Cutting a C₁₄H₁₄ cation with one hexagon into fragments: lower bounds in the Hubbard model

The neutral parent is C₁₄H₁₄, with the SMILES [CH2]C(=C)C=CC1=CC(=C)C(=C)C([CH2])=C1. Its 14 carbons, numbered in that order, have one π orbital each, and the 14 bonds are 1–2–3, 4–5–6–7–8–9, 10–11, 12–13, 2–4, 6–14, 8–10, 10–12 and 12–14. The Hamiltonian is H = −t Σ hᵢⱼ + U Σ nᵢ↑nᵢ↓, where hᵢⱼ = Σσ (c†ᵢσ cⱼσ + h.c.) hops along a bond. Here t = 1 and U = 2, so energies are in units of t.

We bound E₀, the lowest energy of this finite lattice model with 13 π electrons, using interacting pieces of at most six atoms.

Bounds are rounded outwards (lower ones down, upper ones up, after a tiny safety margin that can shift even round values), unless marked “about”. Gaps and percentages come from the printed numbers.

From above, the best determinant found gives −10.927 and a matrix-product state of bond dimension 200 gives E₀ ≤ −11.807, with a hopping energy of −15.5. For a lower bound, put xᵢ = nᵢ − 1 and qᵢ = xᵢ²/2. Since Σxᵢ = −1, the on-site terms equal 2Σqᵢ − 1, and any multiple μ(Σxᵢ + 1) can be subtracted. If H is cut into pieces, E₀ is at least the sum of their lowest eigenvalues, each taken over all electron numbers N and spins S (Anderson's bound).

Start with the bonds. Each term is shared equally among those of the 14 pieces that contain it. Here μ = −1.8, which leaves a constant of 0.8. Like pieces share a row.

piece | how many | N, S | energy ≥
−h₁₂ + 2q₁ + (2/3)q₂ + 1.8x₁ + 0.6x₂ | 5 | 2, 0 | −1.622
−h₂₄ + (2/3)q₂ + q₄ + 0.6x₂ + 0.9x₄ | 6 | 2, 0 | −1.641
−h₄₅ + q₄ + q₅ + 0.9(x₄ + x₅) | 1 | 2, 0 | −1.562
−h₈,₁₀ + (2/3)(q₈ + q₁₀) + 0.6(x₈ + x₁₀) | 2 | 2, 0 | −1.695

So E₀ ≥ 0.8 − 5×1.622 − 6×1.641 − 1.562 − 2×1.695 = −22.108. The pieces' ground states disagree: ⟨q₂⟩ is 0.203 in {2, 4} but 0.217 in {2, 3} (the symmetry-averaged trial state has 0.186). Moving a little of a term to the piece where it contributes the higher energy raises the sum.

The next table tunes the shares, then adds a free-electron piece that spans the whole graph (its minimum is −Σ|one-electron levels|), and then lets overlapping pieces trade terms Sᵢ·Sⱼ, xᵢxⱼ and longer hops that cancel in the sum. Each entry has its own tuned μ. A piece that lies inside a larger one is dropped. A linking piece is a bond that those rings miss, with its neighbours if that makes at most six.

pieces | how many | atoms in each | equal | tuned | free piece | trades | gap/hopping energy | seconds
bonds | 14 | 2 | −22.093 | −21.766 | −14.929 | −14.929 | 20% | 2.4
stars (an atom and its neighbours) | 9 | 3–4 | −13.834 | −12.771 | −12.761 | −12.656 | 5.5% | 3.5
connected triples | 19 | 3 | −15.711 | −15.124 | −13.845 | −13.769 | 13% | 4.2
hexagons with linking pieces | 7 | 4–6 | −14.050 | −12.560 | −12.553 | −12.392 | 3.8% | 16
connected sets of four | 26 | 4 | −15.574 | −12.729 | −12.721 | −12.493 | 4.4% | 13
bonds with all their neighbours | 9 | 4–6 | −13.720 | −12.424 | −12.421 | −12.159 | 2.3% | 14

For the bonds with all their neighbours, the three steps remove 68%, 0.2% and 14% of the equal shares' gap. Without the free piece, the tuned bonds do worse than simply dropping U, which gives about −16.57.

Here is a whole certificate on the bonds with all their neighbours, with the shares from the column “tuned” rounded. Here μ = −0.51, which leaves a constant of −0.49. One piece is left with no terms. Copies are images under the symmetries of H. A piece's slack is its mean in the symmetry-averaged trial state less its bound.

piece | copies | N, S | energy ≥ | slack
−(h₁₂ + h₂₃ + h₂₄) − 0.53h₄₅ + 2(q₁ + q₂ + q₃) + 1.95q₄ + 0.1q₅ + 0.51(x₁ + x₂ + x₃) + 0.33x₄ + 0.29x₅ | 1 | 4, 0 | −2.939 | 0.086
−0.47h₄₅ − h₅₆ − 0.92(h₆₇ + h₆,₁₄) + 0.05q₄ + 1.9q₅ + 1.96q₆ + 0.73(q₇ + q₁₄) + 0.18(x₄ + x₇ + x₁₄) + 0.22x₅ + 0.45x₆ | 1 | 4, 0 | −2.988 | 0.248
0.01(q₆ + q₇) | 2 | 2, 0 or 2, 1 | −0.001 | 0.005
−0.08h₆₇ − 0.38h₇₈ − 0.33h₈₉ − 0.17h₈,₁₀ + 0.01q₆ + 0.59q₇ + 0.65q₈ + 0.63q₉ + 0.03q₁₀ + 0.03x₆ + 0.15x₇ + 0.16x₈ + 0.14x₉ + 0.01x₁₀ | 2 | 5, 1/2 | −0.822 | 0.060
−0.62h₇₈ − 0.67h₈₉ − 0.63h₈,₁₀ − 0.5h₁₀,₁₁ − 0.2h₁₀,₁₂ + 0.67q₇ + 1.37(q₈ + q₉) + 0.97q₁₀ + q₁₁ − 0.02q₁₂ + 0.18x₇ + 0.37(x₈ + x₉) + 0.245x₁₀ + 0.255x₁₁ − 0.02x₁₂ | 2 | 4, 0 | −2.191 | 0.087

So E₀ ≥ −0.49 − 2.939 − 2.988 − 2×0.001 − 2×0.822 − 2×2.191 = −12.445. The slacks of all copies add up to 0.638, which is this certificate's gap, and 39% of that lies in the piece on {4, 5, 6, 7, 14}. The best entry in the table of all the cuts gives −12.159 ≤ E₀ ≤ −11.807.